When does a Dirac level dive? Critical couplings of the softened and screened field (2 + r)/(2(r + 0.04)(1 + r))

In the continuum in three dimensions (ħ = c = 1, unit mass), the radial Dirac equations are G′ + κG/r = (1 + E − V)F and F′ − κF/r = (1 − E + V)G. Here V = −ζf, with f = (2 + r)/(2(r + 0.04)(1 + r)). For κ = −1, 1 and −2, bound the ζ at which the lowest level reaches the lower continuum, E = −1. Errors are relative to that ζ.

Bounds are rounded outwards (lower ones down, upper ones up). Errors come from the printed numbers.

At E = −1, eliminating F leaves the form ∫[(G′ + κG/r)²/(ζf) + (2 − ζf)G²] dr, which is positive until the level dives. Completing the square with any y(r) gives ζ ≥ inf L, where L = (2 + y′ − 2κy/r)/((1 + y²)f). Setting the form to zero for a trial G, with averages in G², gives ζ ≤ (1 + √(1 + PK))/P, with P = ⟨f⟩ and K = ⟨(G′/G + κ/r)²/f⟩. From a simple start, and with coefficients from convex optimization, each step adds the term that does best and can be rounded and proved in interval arithmetic, with near ties going to the shorter formula. A few of the others, picked by rank, are compared with it, using unrounded and uncertified optima. The tables give L at a few radii, the lower bound's error, and the time to round and prove it. Errors are measured from the middle of a validated node count's interval.

Take κ = −1.
1. With y = 0.9, L = (2 + 1.8/r)/(1.81f) ≥ 1.57, tightest at r ≈ 0.15.
2. Adding ln(1 + 10r) removes 94% of the error. That gain would be 94% as large with r/(0.5 + r) and 45% with r/√(0.01 + r²). With y = 0.18 + 0.688 ln(1 + 10r), y′ + 2y/r = 0.36/r + 1.376(ln(1 + 10r)/r + 5/(1 + 10r)) and L ≥ 1.894, tightest at r ≈ 0.063 and 0.36.
3. Adding r/(0.25 + r²) removes 53% of the error. That gain would be 82% as large with e^(−50r) and 30% with r/(0.05 + r). With y = 0.155 + 0.82 ln(1 + 10r) − 0.17r/(0.25 + r²), y′ + 2y/r = 0.31/r + 1.64(ln(1 + 10r)/r + 5/(1 + 10r)) − 0.68(3 + 4r²)/(1 + 4r²)² and L ≥ 1.905, tightest at r ≈ 0.062, 0.24 and 0.84.
4. Adding e^(−50r) removes 75% of the error. That gain would be 64% as large with r/(0.0001 + r²) and 10% with r e^(−10r). With y = 0.1424 + 0.813 ln(1 + 10r) − 0.152r/(0.25 + r²) − 0.139e^(−50r), y′ + 2y/r = 0.2848/r + 1.626(ln(1 + 10r)/r + 5/(1 + 10r)) − 0.608(3 + 4r²)/(1 + 4r²)² + 0.278(25 − 1/r)e^(−50r) and L ≥ 1.9122, tightest at r ≈ 0.072, 0.26 and 0.76.
A node count gives 1.91465 < ζ < 1.91466.
step | L(0.02) | L(0.073) | L(0.17) | L(0.39) | L(1) | error | time
1 | 3.08 | 1.72 | 1.57 | 1.83 | 2.91 | 18% | 9 ms
2 | 2.121 | 1.896 | 1.908 | 1.895 | 2.004 | 1.1% | 50 ms
3 | 2.081 | 1.9063 | 1.9077 | 1.9094 | 1.9076 | 0.50% | 0.1 s
4 | 1.9279 | 1.9122 | 1.9143 | 1.9144 | 1.9180 | 0.13% | 0.2 s
G = r e^(−6.6r) has P ≈ 4.43018 and K = ⟨6.6²/f⟩ ≈ 13.0823, so ζ ≤ 1.959 (2.3%). G = r² e^(−12r^(1/3)) has P ≈ 4.15167 and K = ⟨(1/r − 4/r^(2/3))²/f⟩ ≈ 11.4397, so ζ ≤ 1.9183 (0.19%).

Take κ = 1.
1. With y = −0.9, L = (2 + 1.8/r)/(1.81f) ≥ 1.57, tightest at r ≈ 0.15.
2. Adding 1/√r removes 89% of the error. That gain would be 94% as large with r/(0.1 + r). With y = 0.56 − 0.535/√r, y′ − 2y/r = −1.12/r + 1.3375/r^(3/2) and L ≥ 2.097, tightest at r ≈ 0.049 and 0.29.
3. Adding r e^(−5r) removes 73% of the error. That gain would be 81% as large with r/(0.04 + r²). With y = 0.81 − 0.562/√r − 2.06r e^(−5r), y′ − 2y/r = −1.62/r + 1.405/r^(3/2) + 2.06(1 + 5r)e^(−5r) and L ≥ 2.144, tightest at r ≈ 0.057, 0.17 and 0.51.
A node count gives 2.16154 < ζ < 2.16155.
step | L(0.02) | L(0.061) | L(0.14) | L(0.32) | L(0.9) | error | time
1 | 3.08 | 1.81 | 1.57 | 1.73 | 2.72 | 27% | 10 ms
2 | 2.229 | 2.104 | 2.132 | 2.100 | 2.860 | 3.0% | 70 ms
3 | 2.262 | 2.144 | 2.145 | 2.152 | 2.338 | 0.81% | 0.1 s
G = r² e^(−9.2r) has P ≈ 3.41009 and K = ⟨(3/r − 9.2)²/f⟩ ≈ 13.4218, so ζ ≤ 2.30 (6.4%). G = r³ e^(−15r^(1/3)) has P ≈ 2.88123 and K = ⟨(4/r − 5/r^(2/3))²/f⟩ ≈ 9.18667, so ζ ≤ 2.1662 (0.22%).

Take κ = −2.
1. With y = 0.9, L = (2 + 3.6/r)/(1.81f) ≥ 2.89, tightest at r ≈ 0.19.
2. Adding ln(1 + 10r) removes 96% of the error. That gain would be 97% as large with r/(0.5 + r). With y = 0.2 + 0.63 ln(1 + 10r), y′ + 4y/r = 0.8/r + 2.52 ln(1 + 10r)/r + 6.3/(1 + 10r) and L ≥ 3.193, tightest at r ≈ 0.34.
3. Adding r/(0.25 + r²) removes 66% of the error. That gain would be 76% as large with r e^(−2r). With y = 0.1795 + 0.72 ln(1 + 10r) − 0.1096r/(0.25 + r²), y′ + 4y/r = 0.718/r + 2.88 ln(1 + 10r)/r + 7.2/(1 + 10r) − 0.4384(5 + 12r²)/(1 + 4r²)² and L ≥ 3.2012, tightest at r ≈ 0.10, 0.28 and 0.64.
A node count gives 3.20540 < ζ < 3.20541.
step | L(0.04) | L(0.11) | L(0.21) | L(0.4) | L(0.9) | error | time
1 | 4.15 | 3.03 | 2.90 | 3.12 | 4.08 | 9.8% | 10 ms
2 | 3.326 | 3.196 | 3.199 | 3.196 | 3.296 | 0.39% | 40 ms
3 | 3.3053 | 3.2014 | 3.2019 | 3.2019 | 3.2075 | 0.13% | 0.2 s
G = r² e^(−10r) has P ≈ 3.67298 and K = ⟨10²/f⟩ ≈ 32.6373, so ζ ≤ 3.266 (1.9%). G = r^(7/2) e^(−19r^(1/3)) has P ≈ 3.68939 and K = ⟨(1.5/r − 19/(3r^(2/3)))²/f⟩ ≈ 31.5454, so ζ ≤ 3.2077 (0.072%).

The local and trial bounds alone prove that κ = −1 dives before κ = 1, and prove that κ = 1 dives before κ = −2.